Gap of a frustration-free condensate with 3 modes

N bosons with annihilators a, b, c have the Hamiltonian H/N, where H = B₁†B₁ + B₂†B₂ + B₃†B₃ + B₄†B₄ + B₅†B₅ + B₆†B₆ and
B₁ = a² − ab
B₂ = a² − c²
B₃ = ab − ac
B₄ = ac − b²
B₅ = ac − c²
B₆ = bc − c²
Bound the least nonzero level Δ as N → ∞.

All bounds are rounded outwards (lower ones down, upper ones up). The percentage width comes from the printed bounds.

H is a sum of positive terms hᵢⱼ, one for each pair of particles. On monomials in the creation operators it acts by differentiation, and is an integer matrix. Two particles: H = [[4,−1,0,0,0,−2], [−2,2,−1,0,0,0], [0,−1,3,−2,0,−2], [0,0,−1,2,0,0], [0,0,0,0,1,−2], [−2,0,−1,0,−1,6]] on a²,ab,ac,b²,bc,c². So a pair term has norm at most 7.94.

Upper bounds. A condensate φ on which every B vanishes has zero energy. Move one boson to an eigenvector of the weighted sum of ∇B∇Bᵀ/|φ|². That state is an eigenstate of H/N up to an error of order 1/√N, so each nonzero eigenvalue x is at least Δ. For example, by amplitudes a:b:c,
1:1:1 has [[7,−3,−4], [−3,7,−4], [−4,−4,8]]/3, x(3x − 10)(x − 4) = 0, so Δ ≤ 10/3.

Lower bounds. H² sums products of pair terms that coincide (≥ 0), share one particle (T) or are disjoint (R ≥ 0). If T + tR ≥ κH for n particles and some fixed t, averaging over the n-subsets of N particles gives T + tR(n − 3)/(N − 3) ≥ κH(N − 2)/(n − 2). For large N the left side is at most H², so Δ ≥ κ/(n − 2). For n = 3, κ is the least generalized eigenvalue away from the zero mode. On the class of connected states on which H acts:
a³,a²b,a²c,ab²,abc,ac²,b³,b²c,bc²,c³: H = [[12,−2,0,0,0,−2,0,0,0,0], [−6,8,−2,−2,0,0,0,0,−2,0], [0,−2,10,−2,−1,−2,0,0,0,−6], [0,−2,−2,6,−1,0,0,0,0,0], [0,0,−2,−2,6,−4,−6,0,−2,0], [−6,0,−2,0,−2,12,0,−2,0,−6], [0,0,0,0,−1,0,6,0,0,0], [0,0,0,0,0,−2,0,4,−2,0], [0,−2,0,0,−1,0,0,−2,8,−6], [0,0,−2,0,0,−2,0,0,−2,18]], T = [[102,−28,2,4,2,−28,0,4,4,12], [−84,52,−22,−14,3,10,0,0,−12,24], [6,−22,76,−16,−6,−16,6,4,14,−96], [12,−14,−16,26,−5,6,0,0,0,12], [12,6,−12,−10,32,−44,−42,6,−10,30], [−84,10,−16,6,−22,112,12,−22,16,−114], [0,0,2,0,−7,4,24,0,0,0], [12,0,4,0,3,−22,0,12,−10,18], [12,−12,14,0,−5,16,0,−10,36,−114], [12,8,−32,4,5,−38,0,6,−38,228]], κ = 0.9220
So Δ ≥ 0.922.

Lower bounds on Δ as n grows. Knabe's version uses only the n-particle gap ε and the pair term's norm, and the other columns are κ/(n − 2):
n | largest matrix | gap ε of H ≥ | Knabe (ε − 7.94)/(n − 2) | t = 0 | t = 1 | t = 100 | seconds
3 | 10 | 3.243 | none | 0.922 | 0.922 | 0.922 | 0.02
4 | 15 | 6.913 | none | 1.32 | 1.71 | 3.296 | 0.03
5 | 21 | 10.88 | 0.98 | 1.53 | 2.16 | 3.318 | 0.03
7 | 36 | 18.17 | 2.046 | 1.78 | 2.63 | 3.3263 | 0.03
10 | 66 | 28.48 | 2.5675 | 2.01 | 2.92 | 3.3294 | 0.05
15 | 136 | 45.33 | 2.87 | 2.20 | 3.10 | 3.3311 | 0.09
25 | 351 | 78.79 | 3.08 | 2.35 | 3.21 | 3.3321 | 0.6

So 3.3321 ≤ Δ ≤ 10/3, a width of 0.037% of the upper bound. A worst state (uncertified) at n = 25, t = 100 has mean composition 34:34:32%, against 33:33:33% (100% in all before rounding) for the best condensate above.